Three-index conditions on a few orbitals: HSP⁺, (7e, 7o)

The model geometry is Cs, with these bond lengths in Å: P–S 1.97; S–H 1.37. Angle: H–S–P 100°. H is the Coulomb Hamiltonian of 7 electrons in the 7 natural orbitals of a ²A′ CASSCF/def2-SVP solution, with 12 inner orbitals (10 a′, 2 a″) kept full. This finite model is defined by its integrals in double precision, and its lower bounds say nothing about the continuum.

Orbitals (Cs labels; main atomic weights):
1 (a′): σ(S–H); S 3p 61%, H 1s 22%
2 (a′): σ(P–S, S–H); S 3p 54%, P 3p 28%
3 (a″): π(P–S); S 3p 70%, P 3p 29%
4 (a′): P 3p
5 (a″): π*(P–S); P 3p 66%, S 3p 29%
6 (a′): σ*(P–S); P 3p 46%, S 3p 34%
7 (a′): σ*(S–H); H 1s 53%, S 3p 33%

The determinant Φ with occupations |2221000⟩ and unpaired spins up lies at −738.2888 hartree. E is H's lowest doublet eigenvalue, in millihartree (mEh) from there, and −E will be called the correlation energy. On which orbitals must T1 and T2′ be imposed to mend the DQG lower bound?

Energy bounds are rounded outwards (lower ones down, upper ones up). The gaps and percentages that follow come from the printed numbers.

⟨H⟩ is linear in the one- and two-electron density matrices (the moments), so its minimum under conditions that every state obeys is a lower bound, here certified in interval arithmetic. The minimizing moments are called the optimum. With annihilators a, occupations n = a†a and their total N, ⟨B†B⟩ ≥ 0 for any linear combination B of monomials aa (D), a†a† (Q) or a†a (G). For aaa (T1) or a†aa (T2), the three-electron terms cancel in ⟨B†B + BB†⟩ ≥ 0. T2′ is ⟨B†B + CC†⟩ ≥ 0, where C is of type a†aa and B adds single annihilators to it. With S_z = S = 1/2, the sum rules are ⟨X(N↑ − 4)⟩ = ⟨X(N↓ − 3)⟩ = ⟨XS₊⟩ = 0 for X = 1 or a†a.

Full CI (404 ²A′ functions) gives a state Ψ with the leading weights |2221000⟩ 0.929, |2201200⟩ 0.026, |2111110⟩ 0.010, |2211100⟩ 0.0068, |0221002⟩ 0.0041, |1121002⟩ 0.0036 and occupations 1.975, 1.969, 1.921, 1.001, 0.079, 0.030, 0.026. Ψ proves E ≤ −67.884 and is numerically exact, so a lower bound's gap to that is its own slack. DQG gives E ≥ −74.12 in 0.7 s, a gap of 6.236 mEh, or 9.2% of the correlation energy.

Restricted to k orbitals, T1 and T2′ are matrices with one row for each operator, or C(2k,3) + 2k C(2k,2) + 2k rows. The DQG optimum, with (uncertified) occupations 1.971, 1.965, 1.908, 0.999, 0.094, 0.034, 0.030, violates them by over 10⁻⁵ on 8 of the 21 pairs, 30 of the 35 triples and 35 of the 35 quadruples of orbitals. An eigenvalue is the least value of a condition's mean square over B with coefficients of norm 1. Each line below adds the conditions on one of the most violated sets to DQG, or on all sets of a size at once, as separate matrices.
orbitals | rows | lowest eigenvalue | E ≥ | DQG gap closed
{3,7} | 32 | −0.0021 | −74.09 | 0.5%
{4,7} | 32 | −0.00075 | −74.11 | 0.2%
{3,4,7} | 116 | −0.0027 | −74.05 | 1.1%
{3,6,7} | 116 | −0.0026 | −74.07 | 0.8%
{3,5,7} | 116 | −0.0025 | −74.07 | 0.8%
{1,2,4,7} | 288 | −0.0051 | −73.12 | 16%
{1,2,4,6} | 288 | −0.0049 | −73.66 | 7.4%
{3,4,5,7} | 288 | −0.0046 | −73.87 | 4.0%
{1,2,6,7} | 288 | −0.0045 | −73.25 | 14%
all pairs | 672 | – | −74.08 | 0.6%
all triples | 4060 | – | −73.63 | 7.9%

Now grow the best of those quadruples, 1 [σ(S–H)], 2 [σ(P–S, S–H)], 4 [P 3p] and 7 [σ*(S–H)], by adding each time the orbital that exposes the lowest eigenvalue. The DQG optimum violates T1 on the set. Take B₁ = a₇↓a₄↓a₂↓ and B₂ = a₇↓a₄↓a₁↓ (braces are anticommutators).
rounded mean of | Ψ | DQG
{B₁†, B₁} = n₂↓n₄↓n₇↓ + (1−n₂↓)(1−n₄↓)(1−n₇↓) = 1 − n₂↓ − n₄↓ − n₇↓ + n₂↓n₄↓ + n₂↓n₇↓ + n₄↓n₇↓ | 0.0103 | 0.0112
{B₂†, B₂} = n₁↓n₄↓n₇↓ + (1−n₁↓)(1−n₄↓)(1−n₇↓) | 0.0037 | 0.0028
{B₁†, B₂} = [n₄↓n₇↓ − (1−n₄↓)(1−n₇↓)]a†₂↓a₁↓ = −(1 − n₄↓ − n₇↓)a†₂↓a₁↓ | 0.0056 | 0.0076
In the last column the cross term's size exceeds the Cauchy–Schwarz limit √(0.0112×0.0028) = 0.0056. For B = B₁ − 2B₂, ⟨B†B + BB†⟩ = 0.0112 + 4×0.0028 − 4×0.0076 = −0.0080, against 0.0027 in Ψ.
The DQG optimum violates T2′ on the set. Take B₁ = a†₄↑a₇↓a₂↓ and B₂ = a†₄↑a₇↓a₁↓.
rounded mean of | Ψ | DQG
{B₁†, B₁} = n₂↓(1−n₄↑)n₇↓ + (1−n₂↓)n₄↑(1−n₇↓) = n₄↑ − n₂↓n₄↑ + n₂↓n₇↓ − n₄↑n₇↓ | 0.0117 | 0.0108
{B₂†, B₂} = n₁↓(1−n₄↑)n₇↓ + (1−n₁↓)n₄↑(1−n₇↓) | 0.0060 | 0.0043
{B₁†, B₂} = [(1−n₄↑)n₇↓ − n₄↑(1−n₇↓)]a†₂↓a₁↓ = −(n₄↑ − n₇↓)a†₂↓a₁↓ | 0.0053 | 0.0082
In the last column the cross term's size exceeds the Cauchy–Schwarz limit √(0.0108×0.0043) = 0.0068. For B = B₁ − 2B₂, ⟨B†B + BB†⟩ = 0.0108 + 4×0.0043 − 4×0.0082 = −0.0048, against 0.0145 in Ψ. With 288 rows on {1,2,4,7} (0.7 s), E ≥ −73.12: 16% of the DQG gap is closed.

Adding orbital 3, 5 or 6 would expose an eigenvalue of −0.0035, −0.0035 or −0.0062, so 6 [σ*(P–S)] is next. The previous optimum violates T1 on the enlarged set. Take B₁ = a₆↓a₆↑a₂↓ and B₂ = a₇↑a₆↓a₂↓.
rounded mean of | Ψ | optimum
{B₁†, B₁} = n₂↓n₆↑n₆↓ + (1−n₂↓)(1−n₆↑)(1−n₆↓) = 1 − n₂↓ − n₆↑ − n₆↓ + n₂↓n₆↑ + n₂↓n₆↓ + n₆↑n₆↓ | 0.0066 | 0.0048
{B₂†, B₂} = n₂↓n₆↓n₇↑ + (1−n₂↓)(1−n₆↓)(1−n₇↑) | 0.0017 | 0.0010
{B₁†, B₂} = −[n₂↓n₆↓ − (1−n₂↓)(1−n₆↓)]a†₆↑a₇↑ = (1 − n₂↓ − n₆↓)a†₆↑a₇↑ | 0.0018 | 0.0039
In the last column the cross term's size exceeds the Cauchy–Schwarz limit √(0.0048×0.0010) = 0.0022. For B = B₁ − B₂, ⟨B†B + BB†⟩ = 0.0048 + 0.0010 − 2×0.0039 = −0.0020, against 0.0047 in Ψ.
The previous optimum violates T2′ on the enlarged set. Take B₁ = a†₇↑a₆↑a₁↑ and B₂ = a†₇↑a₆↑a₂↑.
rounded mean of | Ψ | optimum
{B₁†, B₁} = n₁↑n₆↑(1−n₇↑) + (1−n₁↑)(1−n₆↑)n₇↑ = n₇↑ + n₁↑n₆↑ − n₁↑n₇↑ − n₆↑n₇↑ | 0.0189 | 0.0155
{B₂†, B₂} = n₂↑n₆↑(1−n₇↑) + (1−n₂↑)(1−n₆↑)n₇↑ | 0.0089 | 0.0050
{B₁†, B₂} = [n₆↑(1−n₇↑) − (1−n₆↑)n₇↑]a†₁↑a₂↑ = (n₆↑ − n₇↑)a†₁↑a₂↑ | −0.0107 | −0.0103
In the last column the cross term's size exceeds the Cauchy–Schwarz limit √(0.0155×0.0050) = 0.0088. For B = B₁ + 2B₂, ⟨B†B + BB†⟩ = 0.0155 + 4×0.0050 − 4×0.0103 = −0.0057, against 0.0117 in Ψ. With 580 rows on {1,2,4,6,7} (1.8 s), E ≥ −71.24: 46% of the DQG gap is closed.

Adding orbital 3 or 5 would expose an eigenvalue of −0.0048 or −0.0045, so 3 [π(P–S)] is next. The previous optimum violates T1 on the enlarged set. Take B₁ = a₇↑a₃↓a₂↑ and B₂ = a₇↑a₃↓a₁↑.
rounded mean of | Ψ | optimum
{B₁†, B₁} = n₂↑n₃↓n₇↑ + (1−n₂↑)(1−n₃↓)(1−n₇↑) = 1 − n₂↑ − n₃↓ − n₇↑ + n₂↑n₃↓ + n₂↑n₇↑ + n₃↓n₇↑ | 0.0128 | 0.0071
{B₂†, B₂} = n₁↑n₃↓n₇↑ + (1−n₁↑)(1−n₃↓)(1−n₇↑) | 0.0074 | 0.0006
{B₁†, B₂} = [n₃↓n₇↑ − (1−n₃↓)(1−n₇↑)]a†₂↑a₁↑ = −(1 − n₃↓ − n₇↑)a†₂↑a₁↑ | 0.0070 | 0.0065
In the last column the cross term's size exceeds the Cauchy–Schwarz limit √(0.0071×0.0006) = 0.0021. For B = B₁ − B₂, ⟨B†B + BB†⟩ = 0.0071 + 0.0006 − 2×0.0065 = −0.0053, against 0.0062 in Ψ.
The previous optimum violates T2′ on the enlarged set. For B = a†₇↓a₇↑a₃↓, {B†, B} = n₃↓n₇↑(1−n₇↓) + (1−n₃↓)(1−n₇↑)n₇↓ = n₇↓ + n₃↓n₇↑ − n₃↓n₇↓ − n₇↑n₇↓ has the mean 0.0029 in Ψ, but −0.0007 in that optimum. With 1,024 rows on {1,2,3,4,6,7} (2.8 s), E ≥ −70.50: 58% of the DQG gap is closed.

Orbital 5 [π*(P–S)] comes last. With 1,652 rows on {1,2,3,4,5,6,7} (6.8 s), E ≥ −68.126: 96% of the DQG gap is closed, and 0.242 mEh (0.36% of the correlation energy) is left.

Leaving one orbital out loses part of the full gain, from DQG to T1 and T2′ on all orbitals:
orbital | occupation in Ψ | E ≥ | share of the full gain lost
1 [σ(S–H)] | 1.975 | −72.32 | 70%
2 [σ(P–S, S–H)] | 1.969 | −72.07 | 66%
3 [π(P–S)] | 1.921 | −70.51 | 40%
4 [P 3p] | 1.001 | −71.07 | 49%
5 [π*(P–S)] | 0.079 | −70.50 | 40%
6 [σ*(P–S)] | 0.030 | −71.04 | 49%
7 [σ*(S–H)] | 0.026 | −72.13 | 67%

So 6 of the 7 orbitals, with 62% of the rows, bring 60% of what all 7 gain.